Two-photon Rabi model: which of two sectors lies lower

A doublet (σz = ±1, σ₊ = σ₋† = |↑⟩⟨↓|) couples to an untruncated oscillator a. In units of a's quantum,
H = a†a + 2.5σz + 0.4(a² + a†²)(σ₊ + σ₋).
E₁ is the lowest energy among the states that H connects to |0,↓⟩ (no quanta), and E₂ the same for |1,↓⟩. Enclose E₂ − E₁.

Bounds are rounded outwards (lower ones down, upper ones up), and pivots are rounded down. Gaps come from the printed numbers.

First sector. a²σ₊ annihilates |0,↓⟩, and a†²σ₊ and a†²σ₋ alternately generate |0,↓⟩, |2,↑⟩, |4,↓⟩, |6,↑⟩, |8,↓⟩, …. In this chain d(n) = ⟨n|H|n⟩ and β(n) = ⟨n−1|H|n⟩², counting sites from 0.
|4j,↓⟩: d(2j) = 4j − 2.5, β(2j) = 0.16(4j)(4j−1).
|4j+2,↑⟩: d(2j+1) = (4j+2) + 2.5 = 4j + 4.5, β(2j+1) = 0.16(4j+2)(4j+1).
Thus d = −2.5, 4.5, 1.5, 8.5, 5.5, 12.5, 9.5, 16.5, … and β = 0, 0.32, 1.92, 4.8, 8.96, 14.4, 21.12, 29.12, ….

Second sector. a²σ₊ annihilates |1,↓⟩, and a†²σ₊ and a†²σ₋ alternately generate |1,↓⟩, |3,↑⟩, |5,↓⟩, |7,↑⟩, |9,↓⟩, ….
|4j+1,↓⟩: d(2j) = (4j+1) − 2.5 = 4j − 1.5, β(2j) = 0.16(4j+1)(4j).
|4j+3,↑⟩: d(2j+1) = (4j+3) + 2.5 = 4j + 5.5, β(2j+1) = 0.16(4j+3)(4j+2).
Thus d = −1.5, 5.5, 2.5, 9.5, 6.5, 13.5, 10.5, 17.5, … and β = 0, 0.96, 3.2, 6.72, 11.52, 17.6, 24.96, 33.6, ….

In the first sector, ψ = (100, −9, 3, −1) has Σψ² = 10091 and Σdψ² = −25000 + 364.5 + 13.5 + 8.5 = −24613.5, and the links subtract 2(900√0.32 + 27√1.92 + 3√4.8) ≥ 1106, so ⟨H⟩ ≤ (−24613.5 − 1106)/10091 ≤ −2.548. For any weight q > 0, a link can lower the energy by at most qψ(n)² + (β/q)ψ(n−1)², by a completed square. So H ≥ diag R, with R(n) = d(n) − q(n) − β(n+1)/q(n+1) and q(0) = 0. In the second sector, q(2j) = 0.5(4j+1) and q(2j+1) = 0.5(4j+3) give, for n ≥ 1,
R(2j) = 4j − 1.5 − 0.5(4j+1) − 0.32(4j+2) = 0.72j − 2.64,
R(2j+1) = 4j + 5.5 − 0.5(4j+3) − 0.32(4j+4) = 0.72j + 2.72.
Beyond site 3, R(n) ≥ R(4) = −1.2 ≥ x = −1.656, so there the pivots of H − x, eliminated inwards by p(n) = d(n) − x − β(n+1)/p(n+1), are at least q(n). From q(4) = 4.5, rounding down:
p(3): 11.156 − 11.52/4.5 → 8.596
p(2): 4.156 − 6.72/8.596 → 3.374
p(1): 7.156 − 3.2/3.374 → 6.207
p(0): 0.156 − 0.96/6.207 → 0.001
All are positive, so E₂ ≥ −1.656 > −2.548 ≥ E₁.

Conversely, for E₂, ψ = (50, −8, 4, −1) has Σψ² = 2581 and Σdψ² = −3750 + 352 + 40 + 9.5 = −3348.5, and the links subtract 2(400√0.96 + 32√3.2 + 4√6.72) ≥ 919, so ⟨H⟩ ≤ (−3348.5 − 919)/2581 ≤ −1.653. For E₁, q(2j) = 0.64(4j) and q(2j+1) = 0.64(4j+2) give
R(2j) = 4j − 2.5 − 0.64(4j) − 0.25(4j+1) = 0.44j − 2.75,
R(2j+1) = 4j + 4.5 − 0.64(4j+2) − 0.25(4j+3) = 0.44j + 2.47.
Beyond site 3, R(n) ≥ R(4) = −1.87 ≥ x = −2.551, and from q(4) = 5.12:
p(3): 11.051 − 8.96/5.12 → 9.301
p(2): 4.051 − 4.8/9.301 → 3.534
p(1): 7.051 − 1.92/3.534 → 6.507
p(0): 0.051 − 0.32/6.507 → 0.001
Hence 0.892 ≤ E₂ − E₁ ≤ −1.653 + 2.551 = 0.898.

With more digits, and the two gaps' sum relative to the splitting of about 0.895:
last site kept | E₁ | E₂ | both gaps/splitting | decided | time
1 | [−2.5508, −2.5454] | [−1.92, −1.63] | 0.33 | yes | 6 ms
2 | [−2.5503, −2.5486] | [−1.668, −1.650] | 0.022 | yes | 8 ms
3 | [−2.549188, −2.549095] | [−1.6547, −1.6535] | 0.0014 | yes | 10 ms
4 | [−2.549175, −2.549149] | [−1.65456, −1.65408] | 5.7e-4 | yes | 9 ms
5 | [−2.5491603, −2.5491579] | [−1.654242, −1.654193] | 5.7e-5 | yes | 8 ms
So 0.894915 ≤ E₂ − E₁ ≤ 0.894968 from the last row, against 1 without the coupling. The last row's upper states have ⟨a†a⟩ ≈ 0.0199 and ⟨σz⟩ ≈ −0.985, against ⟨a†a⟩ ≈ 1.08 and ⟨σz⟩ ≈ −0.951 (uncertified).

With the couplings scaled by λ:
λ | E₂ − E₁
0.25 | [0.994, 0.995]
0.5 | [0.976, 0.977]
0.75 | [0.944, 0.945]
1 | [0.894, 0.895]